Weighted Anderson clusters for a spin-(½, 1) Heisenberg strip with two sites, one triangle and one square per cell

Each cell n ∈ ℤ has spins aₙ and bₙ of lengths ½ and 1 (ħ = 1), and

H = Σₙ [0.5 (aₙ·bₙ + bₙ·aₙ₊₂) + 2 aₙ·aₙ₊₁ + bₙ·bₙ₊₂].

Bound the ground-state energy per cell, e, by sharing each coupling among its copies in a finite cluster, equally and then optimally.

Gaps come from the printed, rounded bounds.

If the translates of K add up to H, then e is at least K's lowest level. All bounds are verified and rounded outwards. On the consecutive sites b₁, a₂, b₂, a₃, b₃ (written b₁…b₃), equal shares give

K = (1/4) (a₂·b₂ + a₃·b₃) + (1/2) b₁·a₃ + 2 a₂·a₃ + b₁·b₃.

The sectors of K begin at −2.631 for total spin 0 (4 multiplets), −3.529 for 1 (9), −2.541 for 2 (8), −0.600 for 3 (4) and 2 for 4 (1). So e ≥ −3.529.

On a₁…b₃, equal shares give

K = (1/6) (a₁·b₁ + a₂·b₂ + a₃·b₃) + (1/2) b₁·a₃ + a₁·a₂ + a₂·a₃ + b₁·b₃.

The sectors of K begin at −3.037 for total spin ½ (13 multiplets), −3.122 for 3/2 (17), −1.978 for 5/2 (12), −0.274 for 7/2 (5) and 2 for 9/2 (1). So e ≥ −3.122.

The lowest multiplet has ⟨a₁·b₁⟩ = −0.26, ⟨a₂·b₂⟩ = −0.29 and ⟨a₃·b₃⟩ = 0.30; ⟨a₁·a₂⟩ = −0.511 and ⟨a₂·a₃⟩ = −0.469. To first order, moving part of a positive coupling to a copy with a higher mean raises the level. Optimizing and rounding gives

K = 0.5 a₃·b₃ + 0.5 b₁·a₃ + a₁·a₂ + a₂·a₃ + b₁·b₃.

The sectors of K begin at −3 for total spin ½, −3 for 3/2, −1.907 for 5/2, −0.25 for 7/2 and 2 for 9/2. So e ≥ −3. These shares leave b₂ out altogether.

Matrix-product states of bond dimension χ give e ≤ −1.878 (χ = 2), −2.049 (χ = 4), −2.220 (χ = 8), −2.249 (χ = 16), −2.272 (χ = 32) and −2.285 (χ = 48). For 9 of the 12 clusters tried, picked by their results, the table has the lower bound with equal shares, that level's total spin, and the bound with optimized shares. A gap is the distance to −2.285 as a fraction of |e| ≈ 2.285.

cluster | spins | states | equal shares | total spin | gap | optimized | gap | time
b₁…b₃ | 5 | 108 | −3.529 | 1 | 54% | −3.5 | 53% | 0.02 s
a₁…b₃ | 6 | 216 | −3.122 | 3/2 | 37% | −3 | 31% | 0.04 s
b₁…b₄ | 7 | 648 | −3.045 | ½ | 33% | −3 | 31% | 0.09 s
b₁…a₅ | 8 | 1296 | −3.105 | 0 | 36% | −3.00001 | 31% | 0.2 s
a₁…a₅ | 9 | 2592 | −2.993 | ½ | 31% | −2.935 | 28% | 0.2 s
b₁…b₅ | 9 | 3888 | −2.769 | 1 | 21% | −2.526 | 11% | 0.9 s
a₁…b₅ | 10 | 7776 | −2.743 | ½ | 20% | −2.468 | 8.0% | 2 s
b₁…a₆ | 10 | 7776 | −2.665 | 3/2 | 17% | −2.468 | 8.0% | 2 s
a₁…a₆ | 11 | 15552 | −2.711 | 1 | 19% | −2.464 | 7.8% | 6 s

So −2.464 ≤ e ≤ −2.285. The lower bound comes from the row a₁…a₆, by a separate certificate that is not printed. On a₁…a₅ optimizing gains 0.058. With the rest kept equal, reweighting aₙ·bₙ and bₙ·aₙ₊₂ alone recovers 49% of the unrounded gain; aₙ·aₙ₊₁ alone, 46%; bₙ·bₙ₊₂ alone, 0.4% (separate gains need not add up).

On a₁…a₆, the rounded shares below, listed from left to right, prove e ≥ −2.465. This cluster's −2.464 in the table above uses the shares before rounding. At the optimum, some state of the lowest level gives all copies of a term one mean. The means are uncertified.

term | copies' means at equal shares | new shares | common mean at the optimum | trial state
aₙ·bₙ | −0.36, −0.11, 0.13, 0.02, −0.12 | −0.02, 0, 0.28, 0.06, 0.18 | −0.063 | −0.033
bₙ·aₙ₊₂ | −0.28, −0.01, 0.04, −0.15 | 0.21, 0.06, 0.23, 0 | −0.056 | −0.032
aₙ·aₙ₊₁ | −0.61, −0.31, −0.56, −0.29, −0.64 | 0.1, 0.44, 0.67, 0.56, 0.23 | −0.461 | −0.437
bₙ·bₙ₊₂ | −1.46, −1.98, −1.52 | 0.5, 0.01, 0.49 | −1.482 | −1.379

Periodic rings have the uncertified energies per cell −2.0857 for 5 cells (above [−2.464, −2.285]) and −1.9542 for 6 (above).

With coupling J on bₙ·bₙ₊₂, the cluster a₁…b₃ has these rounded best shares. The upper bounds use χ ≤ 16.

J | equal-share bound | shares of aₙ·bₙ | aₙ·aₙ₊₁ | e ≥ | e ≤
0.25 | −1.798 | 0, 0, 0.5 | 0.75, 1.25 | −1.596 | −1.277
0.5 | −2.201 | 0, 0, 0.5 | 1, 1 | −2 | −1.585
1.5 | −4.094 | 0, 0, 0.5 | 1, 1 | −4 | −2.923
2 | −5.080 | 0, 0, 0.5 | 1, 1 | −5 | −3.603